Building a superpotential for a charge with two screening lengths, one function at a time

In the continuum in three dimensions, H = −½∇² + V(r) in atomic units, with V(r) = −(4e^(−r) + 2e^(−10r))/r. Bound the lowest level E with ℓ = 0 by factorizing H. Errors are relative to the binding energy.

Bounds are rounded outwards (lower ones down, upper ones up). Errors come from the printed numbers, unless stated otherwise.

For ℓ = 0 and any φ(r), let A = d/dr − 1/r + φ. On reduced radial functions H = ½A†A + L, where L = V + ½(φ′ + 2φ/r − φ²), so E ≥ inf L (Barta), as A†A ≥ 0. If the solution of Au = 0 has a finite norm and energy, it gives the upper bound ⟨L⟩. Maximizing inf L is a convex problem. Of 27 candidate terms, each step adds the one that does best and can be rounded and proved in interval arithmetic, with near ties going to the shorter formula. A few of the others, picked by rank, are compared with it, using unrounded and uncertified optima. The tables give each step's bounds, L at a few radii, and the time to round and prove the lower bound. Errors are measured from the middle of the node count's interval.

1. Alone, 1/(1 + r) leaves an error of 12%. Using e^(−r) instead would make it 1.4 times as large, and using 1/√r instead would make it 11 times as large. With φ = 6/(1 + r), L = 6/(r(1 + r)) − 21/(1 + r)² − 4e^(−r)/r − 2e^(−10r)/r ≥ −7.37, tightest at r ≈ 0.24. Here u = r (1 + r)⁻⁶.
2. Adding e^(−r) removes 57% of the error. That gain would be 82% as large with r e^(−10r), 19% with a constant and 2.7% with 1/(0.1 + r). With φ = 16/(1 + r) − 10e^(−r), L = 16/(r(1 + r)) − 136/(1 + r)² − 14e^(−r)/r + 5e^(−r) + 160e^(−r)/(1 + r) − 50e^(−2r) − 2e^(−10r)/r ≥ −6.92, tightest at r ≈ 0.32. Here u = r (1 + r)⁻¹⁶ exp(−10e^(−r)).
3. Adding r/(0.04 + r²) removes 70% of the error. That gain would be 95% as large with r e^(−5r), 84% with 1/(0.1 + r) and 41% with a constant. With φ = 16.23/(1 + r) − 10.23e^(−r) − 0.05r/(0.04 + r²), L = 16.23/(r(1 + r)) − 0.075/(0.04 + r²) − 139.82145/(1 + r)² + 0.8115r/((1 + r)(0.04 + r²)) − 14.23e^(−r)/r + 5.115e^(−r) + 0.04875r²/(0.04 + r²)² + 166.0329e^(−r)/(1 + r) − 0.5115r e^(−r)/(0.04 + r²) − 52.32645e^(−2r) − 2e^(−10r)/r ≥ −6.681, tightest at r ≈ 0.22 and 1.5.
4. Adding r e^(−r²) removes 79% of the error. That gain would be 99% as large with r/(1 + r²). With φ = 15.3/(1 + r) − 9.3e^(−r) − 0.07r/(0.04 + r²) + 0.323r e^(−r²), φ′ = −15.3/(1 + r)² + 9.3e^(−r) + 1.75(1 + 5r)(5r − 1)/(1 + 25r²)² + 0.323(1 − 2r²)e^(−r²) and L ≥ −6.601, tightest at r ≈ 0.14, 0.38 and 0.80.
5. Adding e^(−10r) removes 75% of the error. That gain would be 99.6% as large with 1/(0.1 + r). With φ = 14.1/(1 + r) − 8.42e^(−r) − 0.0081r/(0.04 + r²) + 0.698r e^(−r²) + 0.32e^(−10r), φ′ = −14.1/(1 + r)² + 8.42e^(−r) + 0.2025(1 + 5r)(5r − 1)/(1 + 25r²)² + 0.698(1 − 2r²)e^(−r²) − 3.2e^(−10r) and L ≥ −6.5853, tightest at r ≈ 0.093, 0.23 and 0.60.

A validated node count gives −6.5801191 < E < −6.5801190.
step | lower | error | upper | error | L(0.03) | L(0.13) | L(0.28) | L(0.51) | L(1) | time
1 | −7.37 | 12% | −6.44 | 2.1% | −4.40 | −6.81 | −7.31 | −6.15 | −3.72 | 20 ms
2 | −6.92 | 5.2% | −6.5749 | 0.079% | −4.14 | −6.18 | −6.90 | −6.78 | −6.65 | 30 ms
3 | −6.681 | 1.5% | −6.57991 | 0.0032% | −5.731 | −6.612 | −6.664 | −6.513 | −6.553 | 70 ms
4 | −6.601 | 0.32% | −6.580069 | 0.00076% | −5.965 | −6.600 | −6.594 | −6.596 | −6.582 | 0.1 s
5 | −6.5853 | 0.079% | −6.57996 | 0.0024% | −6.5796 | −6.5845 | −6.5847 | −6.5830 | −6.435 | 0.2 s

Refitting without one term multiplies the final unrounded error by 25 (1/(1 + r)), 17 (e^(−r)), 1.4 (r/(0.04 + r²)), 9.2 (r e^(−r²)) and 4.0 (e^(−10r)).